Casimir bounds for Mn₁₂ as a 12-site fragment of the face-centred cubic lattice

Sites 1…5, 8…12 are Mn³⁺ (s = 2); sites 6, 7 are Mn⁴⁺ (s = 3/2). H = Σ J Sᵢ·Sⱼ over 25 bonds (model values, cm⁻¹):
J = 60 on 2–6, 3–6, 3–7, 4–6, 5–6, 5–7, 6–8, 6–10, 7–8, 7–9, 7–10, 7–11
J = −20 on 6–7
J = −4 on 1–3, 1–5, 2–3, 2–4, 3–5, 4–5, 8–9, 8–10, 8–12, 9–11, 10–11, 10–12
Bound E₀, the lowest of its 1.6×10⁸ energies, by splitting H into solvable pieces.

Bounds, including those in the coupled state's steps, are rounded outwards (lower ones down, upper ones up). Gaps, the slack and its shares come from the printed numbers.

If H is a sum of pieces, E₀ is at least the sum of their lowest eigenvalues. S(A) sums the spins on the sites A, so S(A)² = Σ s(s+1) + 2Σ Sᵢ·Sⱼ. Two such spins of sizes a and b, coupled to c (written a ⊗ b → c), have S(A)·S(B) = [c(c+1) − a(a+1) − b(b+1)]/2. Images are under the 8 symmetries generated by (8 10)(9 11), (2 4)(3 5) and (1 12)(2 9)(3 8)(4 11)(5 10)(6 7).

Minimizing each bond, E₀ ≥ −12×4×2×2 − 12×60×(3/2)×(2 + 1) − 20×(3/2)×(3/2) = −3477. That would need S₆·S(2,3,4,5,8,10) = −6×4.5 = −27, below its minimum −19.5.

A star is a site with some of its neighbours. A linear program shares the couplings among stars:
  60 S₆·S(2,3,4,5,8,10) ≥ −60×(3/2)×(12 + 1) = −1170; likewise S₇·S(3,5,8,9,10,11)
  −4 S₁·S₃ ≥ −4×2×2 = −16; likewise S₁·S₅, S₈·S₁₂ and S₁₀·S₁₂
  −4 S₂·S₃ ≥ −4×2×2 = −16; likewise S₄·S₅, S₈·S₉ and S₁₀·S₁₁
  −4 S₂·S₄ ≥ −4×2×2 = −16; likewise S₉·S₁₁
  −4 S₃·S₅ ≥ −4×2×2 = −16; likewise S₈·S₁₀
  −20 S₆·S₇ ≥ −20×(3/2)×(3/2) = −45
So E₀ ≥ −2×1170 − 4×16 − 4×16 − 2×16 − 2×16 − 45 = −2577. Triangles and tetrahedra such as S(3,5,6,7)² gain nothing. Bicliques such as S(6,7)·S(3,5,8,10) gain nothing.

Any state's mean energy bounds E₀ from above. A collinear state with 6, 7 down satisfies every bond and gives −12×180 − 45 − 12×16 = −2397. In a coupled state Sᵢ acts as gᵢS(A) (projection theorem), with g = 1 at first. Joining A to B adds the energy K times the product S(A)·S(B), where K = Σ J gᵢgⱼ over the bonds between them:
  Align S(1,12) to 4: g = 1/2.
  Align S(2,3,4,5,8,10) to 12: g = 1/6, inner bonds −5×4×4 = −80.
  Align S(9,11) to 4: g = 1/2, inner bonds −4×4 = −16.
  S(2,3,4,5,8,10) with S₆, 12 ⊗ 3/2 → 21/2: product (120.75 − 156 − 3.75)/2 = −19.5, K = 6×60×(1/6) = 60, energy −1170; g scales by (156 − 19.5)/120.75 = 26/23 and −3/23.
  S(2…6,8,10) with S(9,11), 21/2 ⊗ 4 → 29/2: product (224.75 − 120.75 − 20)/2 = 42, K = −2×4×(13/69)×(1/2) = −52/69, energy −728/23; g scales by (120.75 + 42)/224.75 = 21/29 and 8/29.
  S(2…6,8,9,10,11) with S₇, 29/2 ⊗ 3/2 → 13: product (182 − 224.75 − 3.75)/2 = −23.25, K = 4×60×(91/667) − 20×(−63/667) + 2×60×(4/29) = 34140/667, energy < −1190.03; g scales by (224.75 − 23.25)/182 = 31/28 and −3/28.
  S(1,12) with S(2…11), 4 ⊗ 13 → 17: product (306 − 20 − 182)/2 = 52, K = −4×4×(403/2668)×(1/2) = −806/667, energy < −62.83.
So E₀ ≤ −80 − 16 − 1170 − 728/23 − 1190.03 − 62.83 < −2550.5, with S = 17.

method | certified E₀ | relative gap to −2568.62
25 bonds | ≥ −3477.0 | 35%
+ 362 stars | ≥ −2577.0 | 0.33%
+ 18 triangles and tetrahedra | ≥ −2577.0 | 0.33%
+ 43 bicliques | ≥ −2577.0 | 0.33%
+ mixtures of S(A)², S(B)², S(A)·S(B) on pairs, ≤ 6 connected sites, stars or bicliques (0.2 s) | ≥ −2577.0 | 0.33%
SDP, ⟨O†O⟩ ≥ 0 for O linear in the spins (19 moments, <0.1 s) | ≥ −3778.3 | 47%
SDP, O quadratic (441 moments, 0.4 s) | ≥ −2568.85 | 0.0090%
collinear | ≤ −2397.0 | 6.7%
coupled | ≤ −2550.5 | 0.71%
matrix-product state (38 multiplets kept, S = 17, 1 s) | ≤ −2568.62 | 0

Uncertified ⟨Sᵢ·Sⱼ⟩, averaged over images, in the matrix-product state (coupled state in brackets): 3.92 (3.93) on 1–3, 3.97 (3.98) on 2–3, 4.00 (4.00) on 2–4, −3.25 (−3.23) on 2–6, 4.00 (4.00) on 3–5, −3.24 (−3.21) on 3–6, −3.24 (−3.21) on 3–7, 2.16 (2.20) on 6–7. The last split's slack, −2568.62 + 2577 = 8.38, divides among its pieces by how far their means in that state (from unrounded correlations) exceed their minima:
piece | mean | minimum | share with images
60 S₆·S(2,3,4,5,8,10) | −1167.57 | −1170 | 58%
−20 S₆·S₇ | −43.26 | −45 | 21%
−4 S₁·S₃ | −15.68 | −16 | 15%
−4 S₂·S₃ | −15.88 | −16 | 6%
−4 S₂·S₄ | −16 | −16 | 0%
−4 S₃·S₅ | −16 | −16 | 0%